A two-dimensional positive trion: a lower bound from the local energy, built term by term

Particles 1, 2 and 3 move in the xy plane with masses 4, 4 and 1 and charges 1, 1 and −1, and their centre of mass is at rest. The distances of 1 and 2 from 3 are a and b, and from each other u. Throughout, ∇² stands for Σ∇ᵢ²/mᵢ and ∇f·∇g for Σ∇ᵢf·∇ᵢg/mᵢ, summed over the moving particles. E is the ground-state energy. In units with ħ = 1, in which the Coulomb energy of unit charges at unit distance is 1,
  H = −∇²/2 + V, with V = −1/a − 1/b + 1/u.
A large variational calculation gives E ≈ −1.86665 (computed), and the continuum starts at −1.6. The task is to prove a lower bound without a basis set.

Use Hylleraas's coordinates s = a + b, t = a − b and u. Let p = ab, and let c = (a² + b² − u²)/(2ab) be the cosine of the angle at 3. So V = 1/u − s/p, and the configurations are |t| ≤ u ≤ s. The lowest state is unique and has no nodes, so it is a function of s, t and u that is even in t. With Δ = ∇²,
  |∇s|² = 5/2 + 2c, |∇t|² = 5/2 − 2c, |∇u|² = 1/2, ∇s·∇t = 0, ∇s·∇u = s(1 − c)/(4u), ∇t·∇u = t(1 + c)/(4u), Δs = 5s/(4p), Δt = −5t/(4p), Δu = 1/(2u).

The local energy of φ = exp(−S) is
  W = Hφ/φ = V + ΔS/2 − |∇S|²/2.
For any state ψ of this form, integration by parts gives ⟨ψ|H − W|ψ⟩ = ∫|∇ψ − ψ∇φ/φ|²/2 ≥ 0, so E ≥ inf W (Barta's inequality). Here S must be finite inside the region. It may have cusps, but no kink across a surface, which would add a delta function to W. W is concave in the coefficients of S, so optimizing them is a convex problem with one constraint for each configuration, and only a few constraints are active. Adding a multiple of f to S changes W at the rate Δf/2 − ∇S·∇f. It can raise the best bound by at most its coefficient times the sum of these rates, weighted by the active constraints' Lagrange multipliers. Limits are for ε → 0⁺. Where W diverges, the constraint is that its leading coefficient is not negative, and the rates are those of that coefficient. The rates use the printed coefficients. Multipliers and optimized values are only computed. The multipliers add up to 1, apart from those where W diverges, and negligible ones are left out. “Proved” means that W ≥ the bound, with its denominators cleared, was verified rigorously for all configurations by Bernstein subdivision. Proved bounds are rounded down, and the gaps and their percentages come from the bounds and E as printed.

Start with S = αs + βu, for which
  W = (β + 4)/(4u) − 5α²/4 − β²/4 − αβs(1 − c)/(4u) + (5α − 8)s/(8p) − α²c.
With β = 0 and α = 1.6, E ≥ −5.8 is proved, which leaves a gap of 3.9 to the computed E.
At the optimum, the active constraints are:
  (1) s = 2/ε, t = 1/ε, u = 1/ε (both far away, in line on the same side of 3): W → −9α²/4 − β²/4, multiplier 1
  (2) s = 1 + ε, t = 1, u = 1 (particle 2 at 3, in line on the same side of 3): εW → 5α/4 − 2, multiplier 5.8

Each new term comes from a scan of simple ones, with constants sized from the variational wave function. Every candidate in turn is added, with all the coefficients roughly optimized, and one is picked by how much of the gap it closes, with a penalty for a long Δf. The other candidates shown are sampled afterwards, favouring those that gain, but leaving out any that beat it or nearly tie. Pairs of the candidates shown are tried too, though some may be skipped. A pair is kept only if it looks clearly better than those tried that include the term picked and have no tiny coefficient. The search also tries dropping a term that it added earlier, or changing any constant in it. These tries are reported only when they are adopted.

Round 1. About 80 candidates are tried for a term γf, including these:
  f = t²/s, Δf = (5 − 4c)/s + t²(5 + 4c)/s³ − 15t²/(4sp).
  f = t⁴/s³, Δf = 6t²(5 − 4c)/s³ + 6t⁴(5 + 4c)/s⁵ − 35t⁴/(4s³p).
  f = t²u/s², Δf = t²(1 + 4c)/(2s²u) + u(5 − 4c)/s² + 3t²u(5 + 4c)/s⁴ − 5t²u/(s²p).
  f = ln(2 + s − u), Δf = −1/(2u(2 + s − u)) + 5s/(4p(2 + s − u)) − (3 + 2c)/(2 + s − u)² + s(1 − c)/(2u(2 + s − u)²).
  f = a²/(3 + a) + b²/(3 + b), Δf = 5/(3 + a) − 25a/(4(3 + a)²) + 5a²/(2(3 + a)³) + 5/(3 + b) − 25b/(4(3 + b)²) + 5b²/(2(3 + b)³).
  f = ln(1 + u), Δf = 1/(2u(1 + u)²).
With all the coefficients optimized again:
  f | rates at (1), (2) | weighted sum | best γ | bound
  t²/s | 1.8, −3.8 | −20 | −0.098 | −4.5
  t⁴/s³ | 1.4, −8.8 | −50 | −0.024 | −5.2
  t²u/s² | 1.8, −5 | −27 | −0.069 | −5.1
  ln(2 + s − u) | 0, 0.63 | 3.7 | no gain (meaning under about 1% of what is left to gain)
  a²/(3 + a) + b²/(3 + b) | −7.2, 0 | −7.2 | −2.2 | −3.7
  ln(1 + u) | 0, 0 | 0 | no gain
Keep a²/(3 + a) + b²/(3 + b), so that S = αs + βu + γ(a²/(3 + a) + b²/(3 + b)).
With γ = −2.2, β = 0.9 and α = 1.8, E ≥ −3.69 is proved, which leaves a gap of 1.8.
At the optimum, the active constraints are:
  (1) s = 0.95, t = 0.69, u = 0.69 (in line on the same side of 3): multiplier 0.94
  (2) s = 1/ε + 0.33, t = 1/ε, u = 1/ε + 0.33 (particle 1 far away, in line on opposite sides of 3): multiplier 0.06
Constraint (2) lies on s = 1/ε + ℓ, t = 1/ε, u = 1/ε + ℓ for some ℓ, where
  W → (5α − 8)/(4ℓ) + 5γ/(2(3 + 0.5ℓ)) − 25γℓ/(16(3 + 0.5ℓ)²) + 5γℓ²/(16(3 + 0.5ℓ)³) − (α + β + γ/2 + γℓ/(2(3 + 0.5ℓ)) − γℓ²/(8(3 + 0.5ℓ)²))²/4 − 9(γ/2 − γℓ/(2(3 + 0.5ℓ)) + γℓ²/(8(3 + 0.5ℓ)²))²/4.

Round 2. About 80 candidates are tried for a term δf, including these:
  f = t⁴/s³.
  f = t²/(1 + s + u), Δf = (5 − 4c)/(1 + s + u) − 5t²/(2p(1 + s + u)) − t²(3 + 2c)/(2u(1 + s + u)²) − 5st²/(4p(1 + s + u)²) + st²(1 − c)/(u(1 + s + u)³) + 2t²(3 + 2c)/(1 + s + u)³.
  f = u², Δf = 2. It makes ε²W → −δ² at s = 1/ε, t = 0, u = 1/ε, so δ = 0.
  f = s², Δf = 5 + 5s²/(2p) + 4c. It makes ε²W → −9δ² at s = 1/ε + 1, t = 0, u = 1, so δ = 0.
  f = ln(2 + s), Δf = 5s/(4p(2 + s)) − (5 + 4c)/(2(2 + s)²).
  f = t²/(0.5 + u), Δf = (5 − 4c)/(0.5 + u) − 5t²/(2p(0.5 + u)) − t²(3 + 2c)/(2u(0.5 + u)²) + t²/(0.5 + u)³.
  f = ln(2 + s² + t²), Δf = 2(20 + s² + t² + 8u²)/(2 + s² + t²)².
With all the coefficients optimized again:
  f | rates at (1), (2) | weighted sum | best δ | bound
  t⁴/s³ | 3.1, −6.5 | 2.5 | 0.025 | −3.63
  t²/(1 + s + u) | −2.0, 0.085 | −1.9 | −0.52 | −2.98
  ln(2 + s) | −0.34, 0 | −0.32 | −2.1 | −3.24
  t²/(0.5 + u) | −5.0, 2.1 | −4.6 | −0.25 | −2.87
  ln(2 + s² + t²) | −1.2, 0 | −1.1 | −0.63 | −3.17
Keep t²/(0.5 + u), so that S = αs + βu + γ(a²/(3 + a) + b²/(3 + b)) + δt²/(0.5 + u).
With δ = −0.26, γ = −1.3, β = 0.3 and α = 1.6, E ≥ −2.88 is proved, which leaves a gap of 1.0.
At the optimum, the active constraints are:
  (1) s = 1.14, t = 0.6, u = 0.75 (55° apart as seen from 3): multiplier 0.96
  (2) s = 1/ε + 0.8, t = 1/ε, u = 1/ε + 0.8 (particle 1 far away, in line on opposite sides of 3): multiplier 0.04
  (3) s = ε + ε², t = ε, u = ε (both at 3, in line on the same side of 3): ε²W → 5α/4 − 2, multiplier 1.2

Round 3. Try other constants in the term a²/(3 + a) + b²/(3 + b), written as a²/(k + a) + b²/(k + b):
  k = 0.5: −2.69
  k = 1: −2.77
  k = 10: −3.37
  k = 20: −3.78
Keep k = 0.5, so that S = αs + βu + γ(a²/(0.5 + a) + b²/(0.5 + b)) + δt²/(0.5 + u).
With δ = −0.37, γ = −0.52, β = 0.3 and α = 1.6, E ≥ −2.7 is proved, which leaves a gap of 0.83.
At the optimum, the active constraints are:
  (1) s = 1.03, t = 0.55, u = 0.73 (67° apart as seen from 3): multiplier 0.92
  (2) s = 7, t = 6.1, u = 6.1 (in line on the same side of 3): multiplier 0.08
  (3) s = ε + ε², t = ε, u = ε (both at 3, in line on the same side of 3): ε²W → 5α/4 − 2, multiplier 0.75

Round 4. About 80 candidates are tried for a term ηf, including these:
  f = u²/(10 + s²), Δf = 2/(10 + s²) + 2s²(c − 1)/(10 + s²)² − u²(5 + 4c)/(10 + s²)² − 5s²u²/(2p(10 + s²)²) + 4s²u²(5 + 4c)/(10 + s²)³.
  f = su²/(2 + s² + t²).
  f = u³/s², Δf = 3u(1 + 2c)/(2s²) + 3u³(5 + 4c)/s⁴ − 5u³/(2s²p).
  f = 1/(1 + s + u), Δf = −1/(2u(1 + s + u)²) − 5s/(4p(1 + s + u)²) + 2(3 + 2c)/(1 + s + u)³ + s(1 − c)/(u(1 + s + u)³).
  f = u²/(s + u), Δf = (4s³ − s²u + 6su² − 3t²u − 16u³)/(2(s + u)²(s² − t²)).
  f = t⁴/s³.
  f = ln(1 + s + u), Δf = 1/(2u(1 + s + u)) + 5s/(4p(1 + s + u)) − (3 + 2c)/(1 + s + u)² + s(c − 1)/(2u(1 + s + u)²).
With all the coefficients optimized again:
  f | rates at (1), (2), (3) | weighted sum | best η | bound
  u²/(10 + s²) | 0.038, 0.70, 0 | 0.091 | 1.5 | −2.65
  su²/(2 + s² + t²) | −0.16, 0.65, 0 | −0.095 | no gain
  u³/s² | 4.3, 6.6, −2.5 | 2.6 | 0.037 | −2.62
  1/(1 + s + u) | 0.30, 0.020, −1.3 | −0.70 | −1.1 | −2.50
  u²/(s + u) | 0.49, 0.97, −0.31 | 0.30 | 0.41 | −2.62
  t⁴/s³ | 3.9, 5.7, −8.8 | −2.6 | no gain
  ln(1 + s + u) | −0.55, −0.27, 1.3 | 0.45 | 0.77 | −2.42
Keep ln(1 + s + u), so that S = αs + βu + γ(a²/(0.5 + a) + b²/(0.5 + b)) + δt²/(0.5 + u) + η ln(1 + s + u).
With η = 0.8, δ = −0.4, γ = 0.14, β = −0.08 and α = 0.8, E ≥ −2.43 is proved, which leaves a gap of 0.56.
At the optimum, the active constraints are:
  (1) s = 1.02, t = 0.45, u = 0.68 (68° apart as seen from 3): multiplier 1
  (2) s = 0.5 + ε, t = 0.5, u = 0.5 (particle 2 at 3, in line on the same side of 3): εW → 5α/4 − 5δ/4 + 5η/8 − 2, multiplier 0.52
  (3) s = ε + ε², t = ε, u = ε (both at 3, in line on the same side of 3): ε²W → 5α/4 + 5η/4 − 2, multiplier 0.26

Round 5. About 70 candidates are tried for a term ζf, including these:
  f = u²/(0.5 + s), Δf = 2/(0.5 + s) + s(c − 1)/(0.5 + s)² − 5su²/(4p(0.5 + s)²) + u²(5 + 4c)/(0.5 + s)³.
  f = u²/(2 + s)³, Δf = 2/(2 + s)³ + 3s(c − 1)/(2 + s)⁴ − 15su²/(4p(2 + s)⁴) + 6u²(5 + 4c)/(2 + s)⁵.
  f = u²/(0.5 + u), Δf = 2/(0.5 + u) − 5u/(2(0.5 + u)²) + u²/(0.5 + u)³.
  f = t²/(0.3 + t²), Δf = (5 − 4c)/(0.3 + t²) − 5t²/(2p(0.3 + t²)) + 5t²(4c − 5)/(0.3 + t²)² + 5t⁴/(2p(0.3 + t²)²) + 4t⁴(5 − 4c)/(0.3 + t²)³.
With all the coefficients optimized again:
  f | rates at (1), (2), (3) | weighted sum | best ζ | bound
  u²/(0.5 + s) | 0.82, −0.31, 0 | 0.66 | 0.20 | −2.34
  u²/(2 + s)³ | 0.059, −0.024, 0 | 0.047 | 2.5 | −2.33
  u²/(0.5 + u) | 0.091, 0, 0 | 0.091 | 4.4 | −2.18
  t²/(0.3 + t²) | −2.2, −1.2, 0 | −2.8 | −0.0041 | −2.42
Keep u²/(0.5 + u), so that S = αs + βu + γ(a²/(0.5 + a) + b²/(0.5 + b)) + δt²/(0.5 + u) + η ln(1 + s + u) + ζu²/(0.5 + u).
With ζ = 4.4, η = 0.8, δ = −0.4, γ = 0.09, β = −4 and α = 0.81, E ≥ −2.2 is proved, which leaves a gap of 0.33.
At the optimum, the active constraints are:
  (1) s = 1.33, t = 0.76, u = 0.97 (67° apart as seen from 3): multiplier 0.83
  (2) s = 1/ε² + 1/ε, t = 1/ε², u = 1/ε² + 1/ε (both far away, in line on opposite sides of 3): multiplier 0.12
  (3) s = 0.49, t = 0.42, u = 0.42 (in line on the same side of 3): multiplier 0.05
  (4) s = 1/ε + ε, t = 0, u = ε (particles 1 and 2 together, both far away): εW → β/4 + 1, multiplier 0.093
  (5) s = 1/ε + ε, t = 1/ε, u = 1/ε (particle 2 at 3, particle 1 far away, in line on the same side of 3): εW → 5α/4 − 5δ/2 − 2, multiplier 0.091

Round 6. About 70 candidates are tried for a term κf, including these:
  f = a²/(1 + a) + b²/(1 + b), Δf = 5/(1 + a) − 25a/(4(1 + a)²) + 5a²/(2(1 + a)³) + 5/(1 + b) − 25b/(4(1 + b)²) + 5b²/(2(1 + b)³).
  f = u²/(1 + s²), Δf = 2/(1 + s²) + 2s²(c − 1)/(1 + s²)² − u²(5 + 4c)/(1 + s²)² − 5s²u²/(2p(1 + s²)²) + 4s²u²(5 + 4c)/(1 + s²)³.
  f = t²u/(0.5 + s)³, Δf = t²(3 + 2c)/(2u(0.5 + s)³) + u(5 − 4c)/(0.5 + s)³ − 5t²u/(2p(0.5 + s)³) + 3st²(c − 1)/(2u(0.5 + s)⁴) − 15st²u/(4p(0.5 + s)⁴) + 6t²u(5 + 4c)/(0.5 + s)⁵.
  f = a²/(3 + a) + b²/(3 + b).
  f = u²/(s + u).
With all the coefficients optimized again:
  f | rates at (1), (2), (3), (4), (5) | weighted sum | best κ | bound
  a²/(1 + a) + b²/(1 + b) | 0.0192, −0.85, 1.84, 0, 0 | 0.0059 | no gain
  u²/(1 + s²) | 0.98, 0, −0.58, 0, 0 | 0.78 | 0.12 | −2.13
  t²u/(0.5 + s)³ | 0.75, 0, −6.1, 0, 0 | 0.32 | 0.10 | −2.18
  a²/(3 + a) + b²/(3 + b) | 0.063, −0.85, 0.70, 0, 0 | −0.015 | no gain
  u²/(s + u) | 0.46, −0.43, −0.99, 0, −0.31 | 0.25 | 0.44 | −2.11
Keep u²/(s + u), so that S = αs + βu + γ(a²/(0.5 + a) + b²/(0.5 + b)) + δt²/(0.5 + u) + η ln(1 + s + u) + ζu²/(0.5 + u) + κu²/(s + u).
With κ = 0.44, ζ = 4, η = 0.8, δ = −0.4, γ = 0.03, β = −4 and α = 0.926, E ≥ −2.12 is proved, which leaves a gap of 0.25.

In all, S = 0.926s − 4u + 0.03(a²/(0.5 + a) + b²/(0.5 + b)) − 0.4t²/(0.5 + u) + 0.8 ln(1 + s + u) + 4u²/(0.5 + u) + 0.44u²/(s + u)
gives E ≥ −2.12. The gap is 6.4% of the first one, and 95% of the binding energy. Optimized, all the terms give −2.11, and leaving out one that was added earlier would give:
  without a²/(0.5 + a) + b²/(0.5 + b): −2.12
  without t²/(0.5 + u): −4.5
  without ln(1 + s + u): −2.44
  without u²/(0.5 + u): −2.31